Magnetization curves of an Ising model on the square bilayer, with J₁, J₁′, J₂ and J₃

The infinite square bilayer consists of the integer points (x, y, z) with z = 0 or 1, with metric R² = x² + y² + z². Each site has a spin σ = ±1, and H = Σ J σᵢσⱼ, counting each pair once, with couplings labelled by symmetry class.

class | R² | example | pairs per site
1 | 1 | (0,0,0) to (1,0,0), Δz = 0 | 2
1′ | 1 | (0,0,0) to (0,0,1), Δz = ±1 | 1/2
2 | 2 | (0,0,0) to (1,0,1), Δz = ±1 | 2
3 | 3 | (0,0,0) to (1,1,1) | 2

Bound the least energy per site E₀ at each magnetization M from 0 to 1, for (J₁, J₁′, J₂, J₃) = (6, −1, 7, 3), (5, 1, 2, −3) and (4, 4, 1, 2).

With spatial averages M = ⟨σ⟩ and C = ⟨σᵢσⱼ⟩, the energy per site is E = 2J₁C₁ + (1/2)J₁′C₁′ + 2J₂C₂ + 2J₃C₃. An inequality that holds in every state of a small cluster can be averaged over all the cluster's symmetry images. That makes it a linear constraint on these moments in any configuration, periodic or not. Below, a, b, c, … are the values on a cluster's sites, in order, and brackets give the classes of their pairs. Coexisting domains of two structures attain the chord between their points (M, E). Kanamori's method proves a chord to be E₀ by writing E minus the chord as a sum of nonnegative terms.

For (6, −1, 7, 3), E = 12C₁ − (1/2)C₁′ + 14C₂ + 6C₃. A search of periodic cells suggests these structures, with moments (M, C₁, C₁′, C₂, C₃):
I: σ = −1 only where x + y ≡ 0 mod 2 (4-site cell); (0, −1, 1, −1, 1); E = −41/2
II: σ = −1 only at (0,0,0), (0,0,1), with periods (2,0,0), (0,2,0) (8-site cell); (1/2, 0, 1, 0, 0); E = −1/2
III: σ = +1 everywhere; (1, 1, 1, 1, 1); E = 63/2

On the pair a (0,0,0), b (1,0,1) [in class 2], L₁ = ⟨(1−a)(1−b)⟩ = 1 − 2M + C₂ ≥ 0.
On (0,0,0), (1,0,0) [in class 1], L₂ = ⟨(1−a)(1−b)⟩ = 1 − 2M + C₁ ≥ 0.
On the rectangle a (0,0,0), b (0,1,0), c (1,0,1), d (1,1,1) [ab, cd in class 1; ac, bd in 2; ad, bc in 3], ⟨(a+b+c+d−1)²⟩ = 5 − 8M + 4C₁ + 4C₂ + 4C₃ ≥ 1, as the sum is odd, so L₃ = 1 − 2M + C₁ + C₂ + C₃ ≥ 0.
Chord I–II is exact, as E − (40M − 41/2) = 8L₁ + 6L₂ + 6L₃ + (1/2)(1 − C₁′) ≥ 0.
On (0,0,0), (1,1,1) [in class 3], L₄ = ⟨(1−a)(1−b)⟩ = 1 − 2M + C₃ ≥ 0.
Chord II–III is exact, as E − (64M − 65/2) = 14L₁ + 12L₂ + 6L₄ + (1/2)(1 − C₁′) ≥ 0.

So in a field, with energy E − hM, M = 0 for 0 < h < 40, M = 1/2 for 40 < h < 64 and M = 1 for h > 64. A linear program at fixed M also bounds E₀, starting from the range that the one-site moment leaves each term alone (Fréchet's inequalities). The table gives its bound at the M of I and II as larger clusters are admitted, and the worst gap there, relative to the 41/2 by which I beats a random arrangement with the same M, which has E = 0.

M | 0 | 1/2 | gap
each term alone (Fréchet) | −65/2 | −1/2 | 59%
plus L on ≤ 4 sites | −41/2 | −1/2 | 0

For (5, 1, 2, −3), E = 10C₁ + (1/2)C₁′ + 4C₂ − 6C₃. The candidates are:
I: M = 0, E = −39/2
IV: σ = −1 only at (0,0,0), (1,1,1), with periods (2,0,0), (0,2,0) (8-site cell); (1/2, 0, 0, 0, 1); E = −6
III: M = 1, E = 17/2

On the square a (0,0,0), b (1,0,0), c (0,0,1), d (1,0,1) [ab, cd in 1; ac, bd in 1′; ad, bc in 2], ⟨(a+b+c+d−1)²⟩ = 5 − 8M + 4C₁ + 4C₁′ + 4C₂ ≥ 1, so L₅ = 1 − 2M + C₁ + C₁′ + C₂ ≥ 0.
Chord I–IV is exact, as E − (27M − 39/2) = (7/2)L₁ + (19/2)L₂ + (1/2)L₅ + 6(1 − C₃) ≥ 0.
On (0,0,0), (0,0,1) [in class 1′], L₆ = ⟨(1−a)(1−b)⟩ = 1 − 2M + C₁′ ≥ 0.
Chord IV–III is exact, as E − (29M − 41/2) = 4L₁ + 10L₂ + (1/2)L₆ + 6(1 − C₃) ≥ 0.
So M = 0 for 0 < h < 27, M = 1/2 for 27 < h < 29 and M = 1 for h > 29. At M = 0 the linear program's bound, with Fréchet's inequalities always kept, drops from −39/2 to −41/2 without L₅. No other single L matters there.

For (4, 4, 1, 2), E = 8C₁ + 2C₁′ + 2C₂ + 4C₃. The candidates are:
V: σ = −1 only where x + y + z ≡ 0 mod 2 (4-site cell); (0, −1, −1, 1, −1); E = −12
VI: σ = −1 only at (0,0,1), with periods (1,1,0), (1,−1,0) (4-site cell); (1/2, 0, 0, 0, 0); E = 0
III: M = 1, E = 16

Chord V–VI is exact, as E − (24M − 12) = 6L₂ + 2L₃ + 2L₄ + 2L₆ ≥ 0.
Chord VI–III is exact, as E − (32M − 16) = 2L₁ + 8L₂ + 4L₄ + 2L₆ ≥ 0.
So M = 0 for 0 < h < 24, M = 1/2 for 24 < h < 32 and M = 1 for h > 32.

The searches whose results were kept took under 0.01 s, with candidate clusters and inequalities already listed.